Charge transfer with six strictly correlated electrons on 11 sites of a triangular lattice

A finite lattice model has six electrons, at most one per site. Along two unit vectors at 60°, the sites are A (4,0), B (5,0), C (3,1), D (4,1), E (2,2), F (1,3), G (2,3), H (0,4), J (1,4), K (0,5), L (0,6):

      A B
     C D
    E
   F G
  H J
   K
    L

The gate-screened pair energy 100(1/r − 1/√(r² + 36)) is rounded to w = 84, 42, 34, 23, 18, 14, 13, 11, 9, 9, 7, 6, 6 at squared distances r² = 1, 3, 4, 7, 9, 12, 13, 16, 19, 21, 25, 28, 31. For 0 ≤ x ≤ 0.9 the mean occupations are ρ = A 0.1 + x, B 0.3, C 0.5, D 0.4, E 0.6, F 1 − x, G 0.5, H 0.7, J 0.6, K 0.7, L 0.6. A plan is a mixture of configurations (lists of occupied sites) with these means, and V(x) is the least mean repulsion of any plan.

The pair energies are
   B  C  D  E  F  G  H  J  K  L
A 84 84 84 34 18 23 11 13  9  6
B    42 84 23 13 18  9 11  7  6
C       84 84 34 42 18 23 13  9
D          42 23 34 13 18 11  9
E             84 84 34 42 23 14
F                84 84 84 42 23
G                   42 84 34 23
H                      84 84 34
J                         84 42
K                            84

Lower bounds. For a potential u on the sites, let c be the least of repulsion minus summed u over the 462 configurations. Averaging over a plan gives V(x) ≥ c + Σ u_i ρ_i(x), a line of slope u_A − u_F. Each u below is optimal at the stated x, and a configuration that attains c is in brackets.
1. At x = 0, u = (53, 0, 136, 76, 207, 258, 221, 204, 253, 199, 84) has c = 690 − 1142 = −452 (AEFGHK) and Σuρ = 1080.7 − 205x, so V ≥ 628.7 − 205x.
2. At x = 0.9, u = (61, 4, 94, 42, 93, 86, 96, 74, 125, 106, 0) has c = 561 − 476 = 85 (ABCFJK) and Σuρ = 461.9 − 25x, so V ≥ 546.9 − 25x.
3. Lines 1 and 2 cross at x ≈ 0.45, where u = (56, 0, 124, 73, 160, 183, 163, 158, 201, 170, 64) has c = 622 − 854 = −232 (ACFGHK) and Σuρ = 845.9 − 127x, so V ≥ 613.9 − 127x.
4. Lines 1 and 3 cross at x ≈ 0.19, where u = (53, 0, 136, 76, 184, 216, 179, 169, 207, 164, 76) has c = 607 − 905 = −298 (AEFHJL) and Σuρ = 922.5 − 163x, so V ≥ 624.5 − 163x.
5. Lines 2 and 3 cross at x ≈ 0.66, where u = (54, 0, 85, 36, 117, 133, 126, 112, 157, 126, 20) has c = 571 − 587 = −16 (ABEFJK) and Σuρ = 601.3 − 79x, so V ≥ 585.3 − 79x.
6. Lines 3 and 4 cross at x ≈ 0.29, where u = (53, 0, 123, 76, 171, 203, 166, 168, 194, 163, 75) has c = 480 − 737 = −257 (ADEHJL) and Σuρ = 878.9 − 150x, so V ≥ 621.9 − 150x.
7. Lines 3 and 5 cross at x ≈ 0.60, where u = (54, 0, 120, 71, 156, 179, 161, 154, 199, 168, 62) has c = 528 − 744 = −216 (ACFGKL) and Σuρ = 828.9 − 125x, so V ≥ 612.9 − 125x.
8. Lines 2 and 5 cross at x ≈ 0.71, where u = (55, 1, 85, 36, 87, 86, 96, 74, 128, 106, 0) has c = 561 − 461 = 100 (ABCFJK) and Σuρ = 451.7 − 31x, so V ≥ 551.7 − 31x.
9. Lines 3 and 6 cross at x ≈ 0.35, where u = (53, 0, 123, 76, 165, 189, 166, 164, 204, 173, 67) has c = 611 − 860 = −249 (ADEFJK) and Σuρ = 866.7 − 136x, so V ≥ 617.7 − 136x.
10. Lines 3 and 9 cross at x ≈ 0.42, where u = (56, 0, 126, 75, 164, 187, 165, 160, 201, 170, 66) has c = 622 − 864 = −242 (ACFGHK) and Σuρ = 857.7 − 131x, so V ≥ 615.7 − 131x.

Upper bounds. At both ends, and wherever the highest line changes, a plan attains it:
x = 0: 0.3 DEFHJL + 0.2 BCFGHK + 0.1 AEFGHK + 0.1 BCFGJK + 0.1 CEFJKL + 0.1 CFGHKL + 0.1 DEFJKL costs 0.3·630 + 0.2·566 + 0.1·690 + 0.1·615 + 0.1·685 + 0.1·650 + 0.1·625 = 628.7.
Lines 1 and 4, x = 4.2/42 = 0.1: 0.3 BCFGHK + 0.2 DEFJKL + 0.1 AEFHJL + 0.1 AEGHJL + 0.1 CDFGHK + 0.1 CEFJKL + 0.1 DEFHJL costs 0.3·566 + 0.2·625 + 0.1·607 + 0.1·570 + 0.1·642 + 0.1·685 + 0.1·630 = 608.2.
Lines 4 and 6, x = 2.6/13 = 0.2: 0.3 BCFGHK + 0.2 DEFJKL + 0.1 AEFHJL + 0.1 AEFJKL + 0.1 AEGHJL + 0.1 CDEHJL + 0.1 CDFGHK costs 0.3·566 + 0.2·625 + 0.1·607 + 0.1·602 + 0.1·570 + 0.1·550 + 0.1·642 = 591.9.
Lines 6 and 9, x = 4.2/14 = 0.3: 0.3 BCFGHK + 0.2 AEFJKL + 0.1 ADEHJL + 0.1 AEGHJL + 0.1 CDEHJL + 0.1 CDFGHK + 0.1 DEFJKL costs 0.3·566 + 0.2·602 + 0.1·480 + 0.1·570 + 0.1·550 + 0.1·642 + 0.1·625 = 576.9.
Lines 9 and 10, x = 2/5 = 0.4: 0.3 BCFGHK + 0.1 ADEFJK + 0.1 ADEHJL + 0.1 AEFJKL + 0.1 AEGHJL + 0.1 AEGHKL + 0.1 CDEHJL + 0.1 CDFJKL costs 0.3·566 + 0.1·611 + 0.1·480 + 0.1·602 + 0.1·570 + 0.1·539 + 0.1·550 + 0.1·583 = 563.3.
Lines 10 and 3, x = 1.8/4 = 0.45: 0.2 BCFGHK + 0.15 ADEFJK + 0.15 AEGHKL + 0.15 CDFJKL + 0.1 ADEHJL + 0.1 AEGHJL + 0.1 BCEHJL + 0.05 ACFGHK costs 0.2·566 + 0.15·611 + 0.15·539 + 0.15·583 + 0.1·480 + 0.1·570 + 0.1·475 + 0.05·622 = 556.75.
Lines 3 and 7, x = 1/2 = 0.5: 0.2 ADEHJL + 0.2 BCFGHK + 0.1 ACFGKL + 0.1 ADEFJK + 0.1 AEGHJL + 0.1 AEGHKL + 0.1 BCEHJK + 0.1 CDFJKL costs 0.2·480 + 0.2·566 + 0.1·528 + 0.1·611 + 0.1·570 + 0.1·539 + 0.1·581 + 0.1·583 = 550.4.
Lines 7 and 5, x = 27.6/46 = 0.6: 0.2 ACFGKL + 0.2 ADEHJK + 0.2 ADEHJL + 0.1 AEGHJL + 0.1 BCEHJK + 0.1 BCFGHK + 0.1 BCFGKL costs 0.2·528 + 0.2·586 + 0.2·480 + 0.1·570 + 0.1·581 + 0.1·566 + 0.1·474 = 537.9.
Lines 5 and 8, x = 33.6/48 = 0.7: 0.2 ACFGKL + 0.2 ADEHJK + 0.2 ADEHJL + 0.1 ABEGHK + 0.1 ACGHJL + 0.1 BCEHJK + 0.1 BCFGKL costs 0.2·528 + 0.2·586 + 0.2·480 + 0.1·519 + 0.1·538 + 0.1·581 + 0.1·474 = 530.
Lines 8 and 2, x = 4.8/6 = 0.8: 0.3 ADEHJL + 0.2 ACFGKL + 0.1 ABCGJK + 0.1 ABEGHK + 0.1 ACGHKL + 0.1 ADEHJK + 0.1 BCEHJK costs 0.3·480 + 0.2·528 + 0.1·571 + 0.1·519 + 0.1·516 + 0.1·586 + 0.1·581 = 526.9.
x = 0.9: 0.3 ADEHJL + 0.1 ABCGHK + 0.1 ABCGJK + 0.1 ABEGHK + 0.1 ACEJKL + 0.1 ACFGKL + 0.1 ACGHKL + 0.1 ADEHJK costs 0.3·480 + 0.1·520 + 0.1·571 + 0.1·519 + 0.1·564 + 0.1·528 + 0.1·516 + 0.1·586 = 524.4.
Mixing neighbouring plans attains it in between, so V is exact throughout. Its greatest sag below its end-to-end chord is 21.27, and relative to that the largest gap was 97% with 2 lines, 18% with 3, 14% with 4, 5.8% with 5, 3.1% with 6 to 8 and 0.52% with 9.

At a kink two potentials are optimal, so their difference stops a combination of counts n from fluctuating:
x | slope | in every optimal plan
0.1 | −205 → −163 | 46n(J) + 42n(FG) + 35n(HK) + 23n(E) + 8n(L) = 154, and also n(EFG) = 2
0.2 | −163 → −150 | 13n(ABD) + 12n(HKL) = 37
0.3 | −150 → −136 | 5n(JK) − 2n(H) − 3n(E) − 4n(L) − 7n(F) = −4, and also n(EFH) = 2
0.4 | −136 → −131 | 4n(AC) + n(B) − n(F) − 2n(JK) − 3n(H) = −1, and also n(AC) = 1
0.45 | −131 → −127 | n(ABJK) − n(EF) = 1
0.5 | −127 → −125 | n(B) − n(CEFH) = −2
0.6 | −125 → −79 | 42n(AB) + 7n(CDG) + 3n(E) − 4n(F) = 52, and also n(AB) = 1
0.7 | −79 → −31 | 31n(AB) + 30n(CD) + 10n(KL) + n(J) − 8n(H) − 17n(F) = 64, and also n(FH) = 1
0.8 | −31 → −25 | 3n(C) + 2n(ADE) + n(B) − n(J) = 5, and also n(ACE) = 2
For any bias b between −79 and −31, V(x) − bx is least at x = 0.7.